Bounds on ground-state correlations in the Hubbard model on a chain with 8-rings and four sites per cell at n = 1

Spin-½ electrons move on an infinite one-dimensional lattice with sites A, B, C and D in each cell. Each cell's bonds, with the far end's cell offset in brackets, are of three types:
  α: A–D, B–C
  β: B–D
  γ: A–A(1), C–C(1)
Coordination numbers are 3 for A and C, and 2 for B and D.

  H = −Σ_bonds t T_ij + Σ_sites (U/2) q_i²,

with T_ij = Σ_σ (c†_iσ c_jσ + h.c.) and q_i = n_i − 1. Here t = 1 and U = 1. There is n = 1 electron per site, and e is the ground-state energy per site. What can be proved about ⟨q(B0)²⟩ and ⟨T(B0,D0)⟩ and about other local means, in any ground state averaged over the translations and point symmetries of H? Sites are named by position, so B1 is site B of cell 1.

Bounds and proved ranges are rounded outwards (lower ends down, upper ends up). Percentages and ratios come from the printed numbers.

Averaging also over spin rotations and the particle–hole symmetry changes none of the means bounded here. The state's expectation values (moments) have the given density, and obey four more kinds of constraint. Minimizing and maximizing a mean over all symmetric moments that do so is a semidefinite program, whose dual certifies the range.

Positivity: ⟨O†O⟩ ≥ 0 for every O on one bond, and for all linear combinations of the following. Operators are taken from windows: those of radius 0 to 3, counted in bonds, around the site A0 hold 1, 4, 9 and 16 sites. The largest supplies c_i; b_i. That of radius 2 supplies S_i; {n_i, n_i²}; c_i c_i; c†_i c_j; c_i c_j; q_i c_j; S_i c_j; c†_i c_j c_j; S_i S_j; q_i c_l. Here a pair i, j is a bond; l is two bonds from i; b_iσ = (2n_i,−σ − 1)c_iσ; S is the spin. Adjoints and all spin components are included. Positivity is also imposed for all O on the sites A0 B0 D0, A0 D0 A1 and A0 A1 A2. These involve 835 moments and give e ≥ −1.1833.

Energy: a ground state lies below every trial state. Uncorrelated sites, filled at random so as to minimize just the on-site terms, have energy 0. A Hartree–Fock state with no appreciable local spins and about equal densities on equivalent sites gives e ≤ −1.1300. Matrix-product states of bond dimension 16, 40 and 100 give e ≤ −1.0381, −1.1006 and −1.1280. So the moments' energy is held below −1.1300.

Stationarity: ⟨[H, O]⟩ = 0 for every number-conserving O. A search among O of low degree gave 30 independent equations with no new moments, raising the bound to −1.1804. Of four simple examples, the three most violated without stationarity follow. We write P_ij = c†_i↑ c†_i↓ c_j↓ c_j↑ + h.c., X_ij = Σ_σ (c†_iσ c_jσ + h.c.)(n_i,−σ − ½), Y_ij = Σ_σ (c†_iσ c_jσ + h.c.)(n_i,−σ − n_j,−σ)², S_ij = ½ c†_i σ c_j + h.c. (σ being the Pauli matrices) and R_kij = c†_k↑ c†_k↓ (c_i↓ c_j↑ + c_j↓ c_i↑) + h.c.
O = Σ_σ (n_i,−σ − ½) c†_iσ c_jσ − h.c., with i = D0, j = B0, gives after merging equivalent terms
  −1 + 2⟨q(B0)²⟩ + ⟨X(B0,A0)⟩ − ⟨q(B0) q(D0)⟩ + 4⟨S(B0)·S(D0)⟩ + 2⟨P(B0,D0)⟩ + 0.5⟨Y(B0,D0)⟩ − 0.5⟨q(D0) T(A0,B0)⟩ + 2⟨S(D0)·S(A0,B0)⟩ + ⟨R(D0,A0,B0)⟩ = 0.
From the best trial state's unrounded means these terms are about −1.0000, 1.0000, 0.0000, 0.2708, −0.8124, 0.5416, 0.5673, 0.1821, −0.5464 and 0.3643, with sum 0.5673. Without stationarity, the moments found at the lowest and highest ⟨q(B0)²⟩ make it −1.53 and 1.34.
O = Σ_σ (n_i,−σ − ½) c†_iσ c_jσ − h.c., with i = D0, j = A0, gives after merging equivalent terms
  −1 + 2⟨q(B0)²⟩ − ⟨q(A0) q(D0)⟩ + 4⟨S(A0)·S(D0)⟩ + 2⟨P(A0,D0)⟩ + 0.5⟨Y(A0,D0)⟩ + 2⟨X(D0,A1)⟩ − 0.5⟨q(D0) T(A0,B0)⟩ + 2⟨S(D0)·S(A0,B0)⟩ + ⟨R(D0,A0,B0)⟩ = 0.
From the best trial state's unrounded means these terms are about −1.000, 1.000, 0.123, −0.368, 0.245, 0.308, 0.000, 0.182, −0.546 and 0.364, with sum 0.308. Without stationarity, the moments found at the lowest and highest ⟨q(B0)²⟩ make it −0.73 and 0.49.
O = Σ_σ (n_i,−σ − ½) c†_iσ c_jσ − h.c., with i = A0, j = D0, gives after merging equivalent terms
  −1 + 2⟨q(A0)²⟩ + ⟨X(A0,B0)⟩ − ⟨q(A0) q(D0)⟩ + 4⟨S(A0)·S(D0)⟩ + 2⟨P(A0,D0)⟩ + 0.5⟨Y(A0,D0)⟩ − ⟨q(A0) T(D0,A1)⟩ + 4⟨S(A0)·S(D0,A1)⟩ + 2⟨R(A0,D0,A1)⟩ = 0.
From the best trial state's unrounded means these terms are about −1.00, 1.00, 0.00, 0.12, −0.37, 0.25, 0.31, 0.26, −0.77 and 0.51, with sum 0.31. Without stationarity, the moments found at the lowest and highest ⟨q(B0)²⟩ make it −0.29 and 0.09.

Stability: the state is a ground state of H − μN for some chemical potential μ, so ⟨O†[H − μN, O]⟩ ≥ 0. This is imposed for linear combinations of one-site operators from the window of radius 2. Particle–hole symmetry allows μ = 0, so they may add or remove particles. For Hermitian O it is the sum rule ⟨[O, [H, O]]⟩ ≥ 0:
  O = q(B0) gives ⟨T(B0,C0)⟩ + ⟨T(B0,D0)⟩ ≥ 0.

The table has the proved ranges as constraints are added, and then as some are weakened again.
constraints | ⟨q(B0)²⟩ | ⟨T(B0,D0)⟩ | seconds
single bonds and energy | 0.008 to 0.963 | −2.000 to 2.000 | <0.1
positivity and energy | 0.225 to 0.602 | 0.809 to 1.848 | 3
+ stationarity | 0.324 to 0.510 | 0.916 to 1.714 | 4
+ stability | 0.325 to 0.504 | 0.916 to 1.714 | 4
no energy ceiling | 0.283 to 0.519 | 0.543 to 1.790 | 4
no energy ceiling and no stability | 0.000 to 1.000 | −1.935 to 1.934 | 4
For ⟨q(B0)²⟩, stationarity narrows the range by 51%, and stability then narrows it by 3.8%. With no ceiling it is 1.3 times as wide, and there stability cuts 76% of the range. For ⟨T(B0,D0)⟩, stationarity narrows the range by 23%. With no ceiling it is 1.6 times as wide, and there stability cuts 68% of the range.

With all constraints, the proved ranges are these, beside uncertified values.
mean | bonds apart | proved range | best trial state
⟨q(B0)²⟩ | 0 | 0.325 to 0.504 | 0.500
⟨q(A0)²⟩ | 0 | 0.363 to 0.511 | 0.500
⟨T(B0,D0)⟩ | 1 | 0.916 to 1.714 | 1.472
⟨T(A0,D0)⟩ | 1 | 0.672 to 1.375 | 0.990
⟨T(A0,A1)⟩ | 1 | 0.790 to 1.170 | 1.034
⟨S(A0)·S(A1)⟩ | 1 | −0.237 to −0.021 | −0.100
⟨S(A0)·S(D0)⟩ | 1 | −0.289 to −0.004 | −0.092
⟨S(B0)·S(D0)⟩ | 1 | −0.383 to −0.050 | −0.203
⟨S(A0)·S(A2)⟩ | 2 | −0.211 to 0.129 | 0.000
⟨S(A0)·S(D1)⟩ | 2 | −0.168 to 0.124 | 0.000
⟨q(A0) q(A1)⟩ | 1 | −0.227 to −0.003 | −0.134
⟨q(B0) q(D0)⟩ | 1 | −0.351 to −0.039 | −0.271
⟨q(A0) q(D0)⟩ | 1 | −0.232 to 0.015 | −0.123
⟨q(A0) q(A2)⟩ | 2 | −0.142 to 0.143 | 0.000
⟨q(A0) q(D1)⟩ | 2 | −0.111 to 0.108 | 0.000
⟨P(A0,D0)⟩ | 1 | −0.012 to 0.225 | 0.123

The sign of the spin correlation is antiferromagnetic for ⟨S(A0)·S(A1)⟩, ⟨S(A0)·S(D0)⟩ and ⟨S(B0)·S(D0)⟩, and left open for ⟨S(A0)·S(A2)⟩ and ⟨S(A0)·S(D1)⟩. The energy itself is known to 4.5% of the 1.1300 gained over the uncorrelated sites: −1.1804 ≤ e ≤ −1.1300.